Sum-rule bounds on the π polarizability of triplet CH₂CHCHC(CH₂)CH₂

C₆H₈ is the planar all-trans zigzag CH₂–CH–CH–C(CH₂)–CH₂, numbered 1 to 5 in that order, with C6 on C4. Its chain bonds lie in the yz plane at ±30° to +y, with the even atoms towards +z, and all its angles are 120°. It has C1–C2 = 1.37, C2–C3 = 1.42, C3–C4 = 1.46, C4–C5 = 1.41, C4–C6 = 1.42 and C–H = 1.09 Å. Ĥ is the Coulomb Hamiltonian of 6 π electrons (38 more are frozen) in 6 orbitals: π₁² π₂² π₃¹ π₄¹ of Hartree–Fock (ROHF) in cc-pVDZ, and the 2 virtual π combinations closest to the STO-3G space. Its rounded integrals define a finite-basis problem, not the continuum one. Energies are in Eh, with totals counted from E(ROHF) = −231.766 Eh. The spin-averaged Fock levels are π₁ −0.459 (32% on C4), π₂ −0.372 (34% on C1), π₃ −0.104 (62% on C6), π₄ −0.099 (56% on C3), π₅ 0.288 and π₆ 0.409 (34% on C4). Percentages are uncertified weights of orbitals on atoms and, below, of vectors in excitations i → a of the ROHF determinant (only the largest are listed).

ψ is the lowest of 189 ³A′ states (in Cs). An excited state n, at ω above it, has strength s = |⟨n|Y|ψ⟩|², where Y sums the electrons' coordinates. Bound α_yy = 2Σs/ω, and likewise α_zz, in atomic units, from the sums m_k = Σsωᵏ, which are expectation values in ψ, and a sharp floor under ω. Bounds are rounded outwards. Widths are taken from the printed bounds; other table entries, intermediate steps and diagnostics use unrounded values.

Y takes ψ into 188 excited ³A′ states, as 45% π₂ → π₄, 35% π₄ → π₅ and 4.4% π₂ → π₅. The lowest (50% π₂ → π₄) has ω ≥ Δ = 0.146. Both ψ and Δ come from an untimed diagonalization, and are then verified. The sums are m₀ = 5.27181, m₁ = 1.76855, m₂ = 0.624656 and m₃ = 0.234754. Putting every ω at Δ gives Unsöld's α_yy ≤ 2m₀/Δ = 10.544/0.146 ≈ 72.3. The mean is a₁ = m₁/m₀ = 0.33547, so by convexity α_yy ≥ 10.544/0.33547 ≈ 31.4. With the variance b₁² = m₂/m₀ − a₁² ≈ 0.00595, the worst case is a 2×2 matrix with elements a₁, b₁ and a* that has one level at Δ. That needs a* = 0.146 + 0.00595/(0.33547 − 0.146) ≈ 0.1774, so α_yy ≤ 10.544/(0.33547 − 0.00595/0.1774) ≈ 35.0. From m₃ the true element is a₂ ≈ 0.4682, and 10.544/(0.33547 − 0.00595/0.4682) ≈ 32.66 is a lower bound again. In general the sums through m_2k fix k Lanczos steps, and α_yy = 2m₀/(a₁ − b₁²/(a₂ − b₂²/…)). As the derivatives of 1/ω alternate in sign, this is too low when cut off after a_k (Gauss), and too high when closed by the a* that puts a pole at Δ (Radau):
k | a_k | b_k | a* | α_yy ≥ | ≤ | width/middle
1 | 0.3355 | 0.07712 | 0.1774 | 31.4 | 35.0 | 11%
2 | 0.4682 | 0.3023 | 0.4603 | 32.66 | 33.65 | 3.0%
3 | 0.6714 | 0.3482 | 0.7202 | 33.20 | 33.51 | 0.93%
4 | 0.9613 | 0.4113 | 0.8479 | 33.399 | 33.478 | 0.24%
5 | 1.129 | 0.3821 | 0.6661 | 33.452 | 33.471 | 0.057%
6 | 1.092 | 0.4425 | 0.6059 | 33.4622 | 33.4673 | 0.015%

The 6 steps take 2 ms. At k = 2, Gauss puts the rounded strengths 4.355 at 0.300 and 0.917 at 0.504, and Radau 0.418 at 0.146, 4.771 at 0.344 and 0.083 at 0.774. The uncertified spectrum's main lines are 0.313 at 0.146 (50% π₂ → π₄), 3.01 at 0.329 (42% π₄ → π₅) and 1.33 at 0.349 (31% π₂ → π₃). Radau's pole at Δ gives 17% of its bound, and the real level 13% of α_yy. The upper side has 18% of the unrounded slack. The oscillator strengths sum to 2m₁ = 3.54, against 6 active electrons.

Z takes ψ into 188 excited ³A′ states, as 24% π₁ → π₃, 17% π₃ → π₆ and 15% π₂ → π₃. The lowest (50% π₂ → π₄) has ω ≥ Δ = 0.146. Here m₀ = 2.770, so α_zz ≤ 5.540/0.146 ≈ 38.0, and then:
k | a_k | b_k | a* | α_zz ≥ | ≤ | width/middle
1 | 0.4217 | 0.1226 | 0.2005 | 13.1 | 16.0 | 20%
2 | 0.4779 | 0.2322 | 0.3404 | 14.19 | 14.79 | 4.1%
3 | 0.6566 | 0.3625 | 0.5616 | 14.43 | 14.63 | 1.4%
4 | 0.8839 | 0.4141 | 0.6781 | 14.532 | 14.594 | 0.43%
5 | 1.171 | 0.4167 | 0.4981 | 14.560 | 14.578 | 0.12%

By each table's last row, the difference α_yy − α_zz lies in [18.8842, 18.9073], and its sign is settled at k = 1. At a frequency ν < 0.146, 2/ω becomes 1/(ω − ν) + 1/(ω + ν). At k = 6, the ν² coefficient of α_yy lies in [466.7, 469.7], and α_yy(ν) in:
ν | k = 1 | k = 2 | k = 6
0.044 | [31.9, 36.4] | [33.3, 34.7] | [34.413, 34.427]
0.088 | [33.7, 42.3] | [35.5, 38.9] | [38.096, 38.191]
0.13 | [36.9, 77.8] | [39.6, 60.2] | [52.8, 55.9]

Changing C3–C4 from 1.46 Å, with new orbitals:
C3–C4 | Δ | m₀ | a₁ | b₁ | α_yy at k = 1 | at k = 6
1.30 Å | 0.147 | 5.419 | 0.3400 | 0.0791 | [31.8, 35.6] | [33.8700, 33.8782]
1.60 Å | 0.148 | 4.924 | 0.3454 | 0.0790 | [28.5, 31.8] | [30.3606, 30.3642]
1.80 Å | 0.147 | 4.491 | 0.3623 | 0.0814 | [24.7, 27.7] | [26.4174, 26.4205]

So α_yy falls at each step from 1.30 Å to 1.80 Å.